A correlation in the Ising ferromagnet on the dice lattice

The infinite dice lattice has sites A, B and C in each cell (x,y). The bonds are A–B, A–B(−1,0), A–B(0,−1), B–C, B–C(−1,0), B–C(0,−1) and their translates, where a bare letter means cell 0. Each site has a spin + or −, and δᵢⱼ is 1 for equal spins and 0 otherwise. The Boltzmann weight has a factor 2^δᵢⱼ for each bond. Up to a shift of the energy's zero, that is H = −ΣJσᵢσⱼ with βJ = 0.347. Bound ⟨δᵢⱼ⟩ on sites B and C, averaged over the lattice's symmetries, in any periodic Gibbs state.

Bounds are rounded outwards (lower ones down, upper ones up), and the gaps between them come from the printed numbers.

Averaging over lattice symmetries and reversing all spins keeps a state Gibbs. In a Gibbs state any finite set of free sites has Boltzmann probabilities given its boundary (the Dobrushin–Lanford–Ruelle equations), but the boundary's distribution is unknown. So any quantity's average lies between its least and greatest conditional mean, and terms that average to zero by symmetry may be added to it first. The tables give these conditional means, with one boundary state for each distinct row of means, and in each ⟨X⟩ is the wanted average.

Let site 0 = A be free, with the boundary 1 = B, 2 = B(−1,0), 3 = B(0,−1). Take X = (δ₀₁ + δ₀₂ + δ₀₃)/3.
boundary | odds +:− | X
+++ | 8:1 | 8/9
++− | 2:1 | 5/9
X is least at ++−, so ⟨X⟩ ≥ 5/9. X is greatest at +++, so ⟨X⟩ ≤ 8/9.

Let sites 0 = B(−1,0) and 1 = A be free, with the boundary 2 = A(−1,0), 3 = A(−1,1), 4 = C(−1,0), 5 = C(−2,0), 6 = C(−1,−1), 7 = B, 8 = B(0,−1). Take X = δ₀₁, Y = (δ₁₇ + δ₁₈)/2, V = (δ₁₂ + δ₁₃)/2 and W = (δ₂₃ + δ₄₅ + δ₄₆ + δ₅₆)/4. By symmetry ⟨X⟩ = ⟨Y⟩ and ⟨V⟩ = ⟨W⟩.
boundary | odds ++:+−:−+:−− | X | Y | V | W | X − (4/9)(X − Y) − (1/10)(V − W) | X + (X − Y) + (1/10)(V − W)
+++++++ | 128:16:2:1 | 43/49 | 130/147 | 130/147 | 1 | 0.892 | 421/490
++++++− | 64:32:1:2 | 2/3 | 1/2 | 65/99 | 1 | 0.627 | 0.799
+++++−− | 64:128:1:8 | 24/67 | 136/201 | 65/201 | 1 | 0.567 | −0.028
++++−++ | 32:4:2:1 | 11/13 | 34/39 | 34/39 | 1/2 | 0.820 | 0.858
++++−+− | 16:8:1:2 | 2/3 | 1/2 | 17/27 | 1/2 | 0.580 | 0.846
++++−−− | 16:32:1:8 | 8/19 | 40/57 | 17/57 | 1/2 | 0.56598 | 0.120
+++−−++ | 8:1:2:1 | 3/4 | 5/6 | 5/6 | 1/2 | 0.754 | 0.700
+++−−+− | 4:2:1:2 | 2/3 | 1/2 | 5/9 | 1/2 | 0.587 | 0.839
+++−−−− | 4:8:1:8 | 4/7 | 16/21 | 5/21 | 1/2 | 0.682 | 0.355
++−−−++ | 8:1:8:4 | 4/7 | 16/21 | 16/21 | 1 | 0.680 | 0.357
++−−−+− | 2:1:2:4 | 2/3 | 1/2 | 4/9 | 1 | 0.648 | 0.778
++−−−−− | 1:2:1:8 | 3/4 | 5/6 | 1/6 | 1 | 0.870 | 0.583
+−+++++ | 32:4:2:1 | 11/13 | 34/39 | 1/2 | 3/4 | 0.883 | 0.796
+−++++− | 16:8:1:2 | 2/3 | 1/2 | 1/2 | 3/4 | 0.618 | 0.808
+−+++−− | 16:32:1:8 | 8/19 | 40/57 | 1/2 | 3/4 | 0.571 | 0.115
+−++−++ | 8:1:2:1 | 3/4 | 5/6 | 1/2 | 1/4 | 0.762 | 0.692
+−++−+− | 4:2:1:2 | 2/3 | 1/2 | 1/2 | 1/4 | 0.568 | 0.858
+−++−−− | 4:8:1:8 | 4/7 | 16/21 | 1/2 | 1/4 | 0.631 | 0.406
X − (4/9)(X − Y) − (1/10)(V − W) is least at ++++−−−, so ⟨X⟩ ≥ 0.5659. X + (X − Y) + (1/10)(V − W) is greatest at +++++++, so ⟨X⟩ ≤ 421/490.

Using every such identity gives a linear program for the boundary states' probabilities. Each row below adds one set of free sites, which replaces any that it contains. Gaps are relative to |⟨δᵢⱼ⟩ − 1/2|, the distance from random states, which is 0.224 at the Monte Carlo estimate ⟨δᵢⱼ⟩ ≈ 0.724.
region added | unknowns | ⟨δᵢⱼ⟩ ≥ | ⟨δᵢⱼ⟩ ≤ | gap | time
each single site | 10 | 0.555 | 0.889 | 149% | <0.01 s
B(−1,0), A | 36 | 0.603 | 0.834 | 103% | <0.01 s
C(−1,−1), B(−1,0), A | 36 | 0.618 | 0.820 | 90% | 0.01 s
C(−2,0), B(−1,0), A | 80 | 0.630 | 0.820 | 85% | 0.03 s
B(0,−1), C(0,−1), A(1,−1), A | 80 | 0.633 | 0.820 | 83% | 0.03 s
C(−1,−1), B(0,−1), C(0,−1), A(1,−1), A | 36 | 0.638 | 0.820 | 81% | 0.02 s
C(0,−1), C(−1,0), A, B, A(1,0), A(0,1) | 36 | 0.638 | 0.820 | 81% | 0.03 s
C(0,−1), C(−1,0), A, B, C, A(1,0), A(0,1) | 8 | 0.638 | 0.820 | 81% | <0.01 s
C(0,−1), B(−1,0), C(−1,0), A, B, C, A(1,0), A(0,1) | 136 | 0.664 | 0.787 | 55% | 0.6 s
B(0,−1), C(0,−1), A(1,−1), C(−1,0), A, B, C, A(1,0), A(0,1) | 256 | 0.670 | 0.779 | 49% | 5 s

In row 8, the range is [0.629, 0.845] from one region and its own symmetries alone, the same with identities between single sites and [0.638, 0.820] with those between pairs. The largest shifts, in total variation, that each neighbour alone can cause in a site's distribution sum to as much as 6×3/10 = 1.80, so Dobrushin's criterion does not apply. With the weight 2^(δᵢⱼ) changed to w^(δᵢⱼ), row 8 gives [0.554, 0.563] at w = 5/4, [0.592, 0.643] at w = 3/2, [0.678, 0.958] at w = 3 and [0.706, 0.992] at w = 5.